# Squares that vanish on the high-spin state: the three half-filled orbitals of KB⁻ at 2.35 Å, taken as a quartet

KB⁻, with its nuclei 2.35 Å apart along z. We keep 3 electrons in 3 localized ROHF/def2-SVP orbitals of the quartet, and freeze the other 22. Half filled in the mean field: 1 = s(K), 2 = px(B), 3 = py(B).

H = Σ h_pq E_pq + ½ Σ (pq|rs) (E_pq E_rs − δ_qr E_ps), where E_pq = a†_p↑ a_q↑ + a†_p↓ a_q↓. It is defined by these rounded integrals, in millihartree, with h_pq = h_qp and (pq|rs) = (qp|rs) = (rs|pq). Any others are zero.
h11 = −238, h22 = −532, h33 = −532
(11|11) = 147, (11|22) = 117, (11|33) = 117, (22|22) = 380, (22|33) = 343, (33|33) = 380
(12|12) = 1, (13|13) = 1, (23|23) = 19

Proved bounds are rounded outwards. Means, estimates and other approximate numbers below are rounded one at a time, so a list of them can miss its exact total in the last digit, and one that shows as zero may just be small.

The determinant |↑↑↑⟩, with every spin up, is the only one with its spin, so it is an exact eigenstate. Its energy is E₀ = −238 − 532 − 532 + 117 + 117 + 343 − 1 − 1 − 19 = −746. Is it the lowest state of 3 electrons, and by how much? The aim is to decide that by writing H − E₀ as a sum of squares |A|² = A†A with nothing left over.

Diagonalizing in floating point finds no lower state, so try to prove that there is none.

## Which squares can appear

The squares must add up to zero in this state, so each A must annihilate it. Write E12 for E_pq with p = 1 and q = 2, n1 = E11 and T12 = E12 + E21. The state has no singlet pair to remove and no room to add one, so P_pp = a_p↓ a_p↑ and P_pq = a_q↓ a_p↑ + a_p↓ a_q↑ annihilate it, and so do their adjoints. No electron can move either, so E_pq − δ_pq annihilates it too. Operators that remove a triplet pair don't, so the repulsion of triplet pairs has to be disposed of in some other way. Between the pairs pq and rs it is (pr|qs) − (ps|qr), with the lower triangle
12: 116
13: 0, 116
23: 0, 0, 324

## Cancelling the triplet repulsion

Each electron has two partners, so for any symmetric matrix λ we may subtract λ(1) + λ(2) from the repulsion of every pair if we add 2 λ to h. With three orbitals, λ has just as many elements as the triplet matrix, and cancels it exactly. The diagonal needs λ_pp + λ_qq = (pp|qq) − (pq|pq), and the rest λ_pq = (pq|rr) − (pr|rq), where r is the third orbital:
λ11 = −46, λ22 = 162, λ33 = 162

What remains is H − E₀ = Σ M_xy P_x†P_y + f. Between the pairs pq and rs, M is half of (pr|qs) + (ps|qr) for the shifted repulsion:
P11: 239
P22: 1, 56
P33: 1, 19, 56
P12: 0, 0, 0, 1
P13: 0, 0, 0, 0, 1
P23: 0, 0, 0, 0, 0, 19
The one-electron part f vanishes in the high-spin state. With its highest level taken as zero, it is
f = 122 − 122 n1

## Paying for the one-electron part

Let N_s = Σ |P_pp|² + ½ Σ_{p<q} |P_pq|² count the singlet pairs. It equals (3.75 − S(S + 1))/2 for total spin S, and so does the same sum for the adjoints. Call the margin of a matrix the largest γ for which its quadratic form is still a sum of squares after subtracting γ N_s. It is the lowest eigenvalue between normalized pairs, which we round down and check exactly. M has the margin 2, but f favours pairing the electrons in its lowest eigenvectors, and has to be paid for first.

The squares of the adjoints supply one-electron terms. For different p, q and r,
P_pp P_pp† − P_pp† P_pp = 1 − n_p
P_pq P_pq† − P_pq† P_pq = 2 − n_p − n_q
P_pq P_pp† − P_pp† P_pq = −E_pq
P_rq P_rp† − P_rp† P_rq = −E_pq
So look for a symmetric Q with Σ Q_xy (P_y P_x† − P_x† P_y) = f, up to a multiple of the fixed number of electrons. Then what remains is Σ Q_xy P_y P_x† + Σ (M − Q)_xy P_x†P_y. The simplest solution pays for each level with its own P_pp, and for each hop with the P_pp of the lower of its two orbitals:
Q(P11, P11) = 122
Q has the margin 0 and M − Q has 2, so H − E₀ ≥ 2 N_s.

There are more unknowns than equations, so the other pairs can share the load. A numerical search for the largest total margin reaches about 2.0 (computed, not proved), and its rounded Q gains nothing over the simplest solution, so we keep the simplest one.

## Result

So it is proved that the multiplet with S = 3/2 is the only ground state of this Hamiltonian, as Hund's first rule would suggest, with the energy −746 exactly, and that every other spin lies above it by at least the amount in the table. Only these orbitals take part, and they were optimized for one spin, so this doesn't settle the molecule's own spin.
The last column comes from diagonalizing in floating point, and isn't part of the proof.

| S | N_s | lower bound on its energy minus E₀ | computed |
| --- | --- | --- | --- |
| 1/2 | 1.5 | 3 | 3.0 |

# The same method for the three half-filled orbitals of KB⁻ at 4.25 Å, taken as a quartet

KB⁻, with its nuclei 4.25 Å apart along z. We keep 3 electrons in 3 localized ROHF/def2-SVP orbitals of the quartet, and freeze the other 22. Half filled in the mean field: 1 = s(K), 2 = px(B), 3 = py(B).

H = Σ h_pq E_pq + ½ Σ (pq|rs) (E_pq E_rs − δ_qr E_ps), where E_pq = a†_p↑ a_q↑ + a†_p↓ a_q↓. It is defined by these rounded integrals, in millihartree, with h_pq = h_qp and (pq|rs) = (qp|rs) = (rs|pq). Any others are zero.
h11 = −231, h22 = −452, h33 = −452
(11|11) = 175, (11|22) = 95, (11|33) = 95, (22|22) = 378, (22|33) = 340, (33|33) = 378
(12|12) = 1, (13|13) = 1, (23|23) = 19

The determinant |↑↑↑⟩, with every spin up, is the only one with its spin, so it is an exact eigenstate. Its energy is E₀ = −231 − 452 − 452 + 95 + 95 + 340 − 1 − 1 − 19 = −626. Is it the lowest state of 3 electrons, and by how much? The aim is to decide that by writing H − E₀ as a sum of squares |A|² = A†A with nothing left over.

Diagonalizing in floating point finds no lower state, so try to prove that there is none.

## Which squares can appear

The state has no singlet pair to remove and no room to add one, so P_pp = a_p↓ a_p↑ and P_pq = a_q↓ a_p↑ + a_p↓ a_q↑ annihilate it, and so do their adjoints. Operators that remove a triplet pair don't, so the repulsion of triplet pairs has to be disposed of in some other way. Between the pairs pq and rs it is (pr|qs) − (ps|qr), with the lower triangle
12: 94
13: 0, 94
23: 0, 0, 321

## Cancelling the triplet repulsion

Each electron has two partners, so for any symmetric matrix λ we may subtract λ(1) + λ(2) from the repulsion of every pair if we add 2 λ to h. The diagonal needs λ_pp + λ_qq = (pp|qq) − (pq|pq), and the rest λ_pq = (pq|rr) − (pr|rq), where r is the third orbital:
λ11 = −66.5, λ22 = 160.5, λ33 = 160.5

What remains is H − E₀ = Σ M_xy P_x†P_y + f. Between the pairs pq and rs, M is half of (pr|qs) + (ps|qr) for the shifted repulsion:
P11: 308
P22: 1, 57
P33: 1, 19, 57
P12: 0, 0, 0, 1
P13: 0, 0, 0, 0, 1
P23: 0, 0, 0, 0, 0, 19
The one-electron part f vanishes in the high-spin state. With its highest level taken as zero, it is
f = 233 − 233 n1

## Paying for the one-electron part

Let N_s = Σ |P_pp|² + ½ Σ_{p<q} |P_pq|² count the singlet pairs. It equals (3.75 − S(S + 1))/2 for total spin S, and so does the same sum for the adjoints. M has the margin 2, but f favours pairing the electrons in its lowest eigenvectors, and has to be paid for first.

The simplest solution pays for each level with its own P_pp, and for each hop with the P_pp of the lower of its two orbitals:
Q(P11, P11) = 233
Q has the margin 0 and M − Q has 2, so H − E₀ ≥ 2 N_s.

A numerical search for the largest total margin reaches about 2.0 (computed, not proved), and its rounded Q gains nothing over the simplest solution, so we keep the simplest one.

## Result

So it is proved that the multiplet with S = 3/2 is the only ground state of this Hamiltonian, as Hund's first rule would suggest, with the energy −626 exactly, and that every other spin lies above it by at least the amount in the table. Only these orbitals take part, and they were optimized for one spin, so this doesn't settle the molecule's own spin.
The last column comes from diagonalizing in floating point, and isn't part of the proof.

| S | N_s | lower bound on its energy minus E₀ | computed |
| --- | --- | --- | --- |
| 1/2 | 1.5 | 3 | 3.0 |

# The same method for the three half-filled orbitals of VCl₂, taken as a quartet

VCl₂, linear at the metal. It lies along z. We keep 3 electrons in 3 localized ROHF/def2-SVP orbitals of the quartet, and freeze the other 54. Half filled in the mean field: 1 = dz²(V), 2 = dxy(V), 3 = dx²−y²(V).

H = Σ h_pq E_pq + ½ Σ (pq|rs) (E_pq E_rs − δ_qr E_ps), where E_pq = a†_p↑ a_q↑ + a†_p↓ a_q↓. It is defined by these rounded integrals, in millihartree, with h_pq = h_qp and (pq|rs) = (qp|rs) = (rs|pq). Any others are zero.
h11 = −1682, h22 = −1802, h33 = −1802
(11|11) = 633, (11|22) = 628, (11|33) = 628, (22|22) = 736, (22|33) = 705, (33|33) = 736
(12|12) = 32, (13|13) = 32, (23|23) = 16

The determinant |↑↑↑⟩, with every spin up, is the only one with its spin, so it is an exact eigenstate. Its energy is E₀ = −1682 − 1802 − 1802 + 628 + 628 + 705 − 32 − 32 − 16 = −3405. Is it the lowest state of 3 electrons, and by how much? The aim is to decide that by writing H − E₀ as a sum of squares |A|² = A†A with nothing left over.

Diagonalizing in floating point finds no lower state, so try to prove that there is none.

## Which squares can appear

The state has no singlet pair to remove and no room to add one, so P_pp = a_p↓ a_p↑ and P_pq = a_q↓ a_p↑ + a_p↓ a_q↑ annihilate it, and so do their adjoints. Operators that remove a triplet pair don't, so the repulsion of triplet pairs has to be disposed of in some other way. Between the pairs pq and rs it is (pr|qs) − (ps|qr), with the lower triangle
12: 596
13: 0, 596
23: 0, 0, 689

## Cancelling the triplet repulsion

Each electron has two partners, so for any symmetric matrix λ we may subtract λ(1) + λ(2) from the repulsion of every pair if we add 2 λ to h. The diagonal needs λ_pp + λ_qq = (pp|qq) − (pq|pq), and the rest λ_pq = (pq|rr) − (pr|rq), where r is the third orbital:
λ11 = 251.5, λ22 = 344.5, λ33 = 344.5

What remains is H − E₀ = Σ M_xy P_x†P_y + f. Between the pairs pq and rs, M is half of (pr|qs) + (ps|qr) for the shifted repulsion:
P11: 130
P22: 32, 47
P33: 32, 16, 47
P12: 0, 0, 0, 32
P13: 0, 0, 0, 0, 32
P23: 0, 0, 0, 0, 0, 16
The one-electron part f vanishes in the high-spin state. With its highest level taken as zero, it is
f = 66 − 66 n1

## Paying for the one-electron part

Let N_s = Σ |P_pp|² + ½ Σ_{p<q} |P_pq|² count the singlet pairs. It equals (3.75 − S(S + 1))/2 for total spin S, and so does the same sum for the adjoints. M has the margin 31, but f favours pairing the electrons in its lowest eigenvectors, and has to be paid for first.

The simplest solution pays for each level with its own P_pp, and for each hop with the P_pp of the lower of its two orbitals:
Q(P11, P11) = 66
Q has the margin 0 and M − Q has 18.2, so H − E₀ ≥ 18.2 N_s.

A numerical search for the largest total margin reaches about 31.0 (computed, not proved), and its rounded Q is
Q(P11, P11) = 54, Q(P22, P22) = 1, Q(P33, P33) = 1, Q(P12, P12) = 13, Q(P13, P13) = 13, Q(P11, P22) = 6, Q(P11, P33) = 6, Q(P22, P33) = 1
Q has the margin 0 and M − Q has 30.9, so H − E₀ ≥ 30.9 N_s.

## Result

So it is proved that the multiplet with S = 3/2 is the only ground state of this Hamiltonian, as Hund's first rule would suggest, with the energy −3405 exactly, and that every other spin lies above it by at least the amount in the table. Only these orbitals take part, and they were optimized for one spin, so this doesn't settle the molecule's own spin.
The last column comes from diagonalizing in floating point, and isn't part of the proof.

| S | N_s | lower bound on its energy minus E₀ | computed |
| --- | --- | --- | --- |
| 1/2 | 1.5 | 46.35 | 63.0 |

# The same method for the three half-filled orbitals of VCl₂ with its V–Cl3 bond stretched to 3.05 Å, taken as a quartet

VCl₂, linear at the metal, with its V–Cl3 bond stretched from 2.20 to 3.05 Å. It lies along z. We keep 3 electrons in 3 localized ROHF/def2-SVP orbitals of the quartet, and freeze the other 54. Half filled in the mean field: 1 = dz²(V), 2 = dxy(V), 3 = dx²−y²(V).

H = Σ h_pq E_pq + ½ Σ (pq|rs) (E_pq E_rs − δ_qr E_ps), where E_pq = a†_p↑ a_q↑ + a†_p↓ a_q↓. It is defined by these rounded integrals, in millihartree, with h_pq = h_qp and (pq|rs) = (qp|rs) = (rs|pq). Any others are zero.
h11 = −1821, h22 = −1889, h33 = −1889
(11|11) = 696, (11|22) = 659, (11|33) = 659, (22|22) = 741, (22|33) = 710, (33|33) = 741
(12|12) = 34, (13|13) = 34, (23|23) = 16

The determinant |↑↑↑⟩, with every spin up, is the only one with its spin, so it is an exact eigenstate. Its energy is E₀ = −1821 − 1889 − 1889 + 659 + 659 + 710 − 34 − 34 − 16 = −3655. Is it the lowest state of 3 electrons, and by how much? The aim is to decide that by writing H − E₀ as a sum of squares |A|² = A†A with nothing left over.

Diagonalizing in floating point finds no lower state, so try to prove that there is none.

## Which squares can appear

The state has no singlet pair to remove and no room to add one, so P_pp = a_p↓ a_p↑ and P_pq = a_q↓ a_p↑ + a_p↓ a_q↑ annihilate it, and so do their adjoints. Operators that remove a triplet pair don't, so the repulsion of triplet pairs has to be disposed of in some other way. Between the pairs pq and rs it is (pr|qs) − (ps|qr), with the lower triangle
12: 625
13: 0, 625
23: 0, 0, 694

## Cancelling the triplet repulsion

Each electron has two partners, so for any symmetric matrix λ we may subtract λ(1) + λ(2) from the repulsion of every pair if we add 2 λ to h. The diagonal needs λ_pp + λ_qq = (pp|qq) − (pq|pq), and the rest λ_pq = (pq|rr) − (pr|rq), where r is the third orbital:
λ11 = 278, λ22 = 347, λ33 = 347

What remains is H − E₀ = Σ M_xy P_x†P_y + f. Between the pairs pq and rs, M is half of (pr|qs) + (ps|qr) for the shifted repulsion:
P11: 140
P22: 34, 47
P33: 34, 16, 47
P12: 0, 0, 0, 34
P13: 0, 0, 0, 0, 34
P23: 0, 0, 0, 0, 0, 16
The one-electron part f vanishes in the high-spin state. With its highest level taken as zero, it is
f = 70 − 70 n1

## Paying for the one-electron part

Let N_s = Σ |P_pp|² + ½ Σ_{p<q} |P_pq|² count the singlet pairs. It equals (3.75 − S(S + 1))/2 for total spin S, and so does the same sum for the adjoints. M has the margin 31, but f favours pairing the electrons in its lowest eigenvectors, and has to be paid for first.

The simplest solution pays for each level with its own P_pp, and for each hop with the P_pp of the lower of its two orbitals:
Q(P11, P11) = 70
Q has the margin 0 and M − Q has 18.2, so H − E₀ ≥ 18.2 N_s.

A numerical search for the largest total margin reaches about 31.0 (computed, not proved), and its rounded Q is
Q(P11, P11) = 61, Q(P22, P22) = 1, Q(P33, P33) = 1, Q(P12, P12) = 10, Q(P13, P13) = 10, Q(P11, P22) = 7, Q(P11, P33) = 7, Q(P22, P33) = 1
Q has the margin 0 and M − Q has 30.7, so H − E₀ ≥ 30.7 N_s.

## Result

So it is proved that the multiplet with S = 3/2 is the only ground state of this Hamiltonian, as Hund's first rule would suggest, with the energy −3655 exactly, and that every other spin lies above it by at least the amount in the table. Only these orbitals take part, and they were optimized for one spin, so this doesn't settle the molecule's own spin.
The last column comes from diagonalizing in floating point, and isn't part of the proof.

| S | N_s | lower bound on its energy minus E₀ | computed |
| --- | --- | --- | --- |
| 1/2 | 1.5 | 46.05 | 65.0 |

# The same method for the three half-filled orbitals of VCl₂ with its V–Cl3 bond stretched to 4.35 Å, taken as a quartet

VCl₂, linear at the metal, with its V–Cl3 bond stretched from 2.20 to 4.35 Å. It lies along z. We keep 3 electrons in 3 localized ROHF/def2-SVP orbitals of the quartet, and freeze the other 54. Half filled in the mean field: 1 = dz²(V), 2 = dxy(V), 3 = dx²−y²(V).

H = Σ h_pq E_pq + ½ Σ (pq|rs) (E_pq E_rs − δ_qr E_ps), where E_pq = a†_p↑ a_q↑ + a†_p↓ a_q↓. It is defined by these rounded integrals, in millihartree, with h_pq = h_qp and (pq|rs) = (qp|rs) = (rs|pq). Any others are zero.
h11 = −1893, h22 = −1949, h33 = −1949
(11|11) = 708, (11|22) = 664, (11|33) = 664, (22|22) = 743, (22|33) = 711, (33|33) = 743
(12|12) = 34, (13|13) = 34, (23|23) = 16

The determinant |↑↑↑⟩, with every spin up, is the only one with its spin, so it is an exact eigenstate. Its energy is E₀ = −1893 − 1949 − 1949 + 664 + 664 + 711 − 34 − 34 − 16 = −3836. Is it the lowest state of 3 electrons, and by how much? The aim is to decide that by writing H − E₀ as a sum of squares |A|² = A†A with nothing left over.

Diagonalizing in floating point finds no lower state, so try to prove that there is none.

## Which squares can appear

The state has no singlet pair to remove and no room to add one, so P_pp = a_p↓ a_p↑ and P_pq = a_q↓ a_p↑ + a_p↓ a_q↑ annihilate it, and so do their adjoints. Operators that remove a triplet pair don't, so the repulsion of triplet pairs has to be disposed of in some other way. Between the pairs pq and rs it is (pr|qs) − (ps|qr), with the lower triangle
12: 630
13: 0, 630
23: 0, 0, 695

## Cancelling the triplet repulsion

Each electron has two partners, so for any symmetric matrix λ we may subtract λ(1) + λ(2) from the repulsion of every pair if we add 2 λ to h. The diagonal needs λ_pp + λ_qq = (pp|qq) − (pq|pq), and the rest λ_pq = (pq|rr) − (pr|rq), where r is the third orbital:
λ11 = 282.5, λ22 = 347.5, λ33 = 347.5

What remains is H − E₀ = Σ M_xy P_x†P_y + f. Between the pairs pq and rs, M is half of (pr|qs) + (ps|qr) for the shifted repulsion:
P11: 143
P22: 34, 48
P33: 34, 16, 48
P12: 0, 0, 0, 34
P13: 0, 0, 0, 0, 34
P23: 0, 0, 0, 0, 0, 16
The one-electron part f vanishes in the high-spin state. With its highest level taken as zero, it is
f = 74 − 74 n1

## Paying for the one-electron part

Let N_s = Σ |P_pp|² + ½ Σ_{p<q} |P_pq|² count the singlet pairs. It equals (3.75 − S(S + 1))/2 for total spin S, and so does the same sum for the adjoints. M has the margin 32, but f favours pairing the electrons in its lowest eigenvectors, and has to be paid for first.

The simplest solution pays for each level with its own P_pp, and for each hop with the P_pp of the lower of its two orbitals:
Q(P11, P11) = 74
Q has the margin 0 and M − Q has 18.3, so H − E₀ ≥ 18.3 N_s.

A numerical search for the largest total margin reaches about 32.0 (computed, not proved), and its rounded Q is
Q(P11, P11) = 64, Q(P22, P22) = 1, Q(P33, P33) = 1, Q(P12, P12) = 11, Q(P13, P13) = 11, Q(P11, P22) = 7, Q(P11, P33) = 7, Q(P22, P33) = 1
Q has the margin 0 and M − Q has 31.3, so H − E₀ ≥ 31.3 N_s.

## Result

So it is proved that the multiplet with S = 3/2 is the only ground state of this Hamiltonian, as Hund's first rule would suggest, with the energy −3836 exactly, and that every other spin lies above it by at least the amount in the table. Only these orbitals take part, and they were optimized for one spin, so this doesn't settle the molecule's own spin.
The last column comes from diagonalizing in floating point, and isn't part of the proof.

| S | N_s | lower bound on its energy minus E₀ | computed |
| --- | --- | --- | --- |
| 1/2 | 1.5 | 46.95 | 66.0 |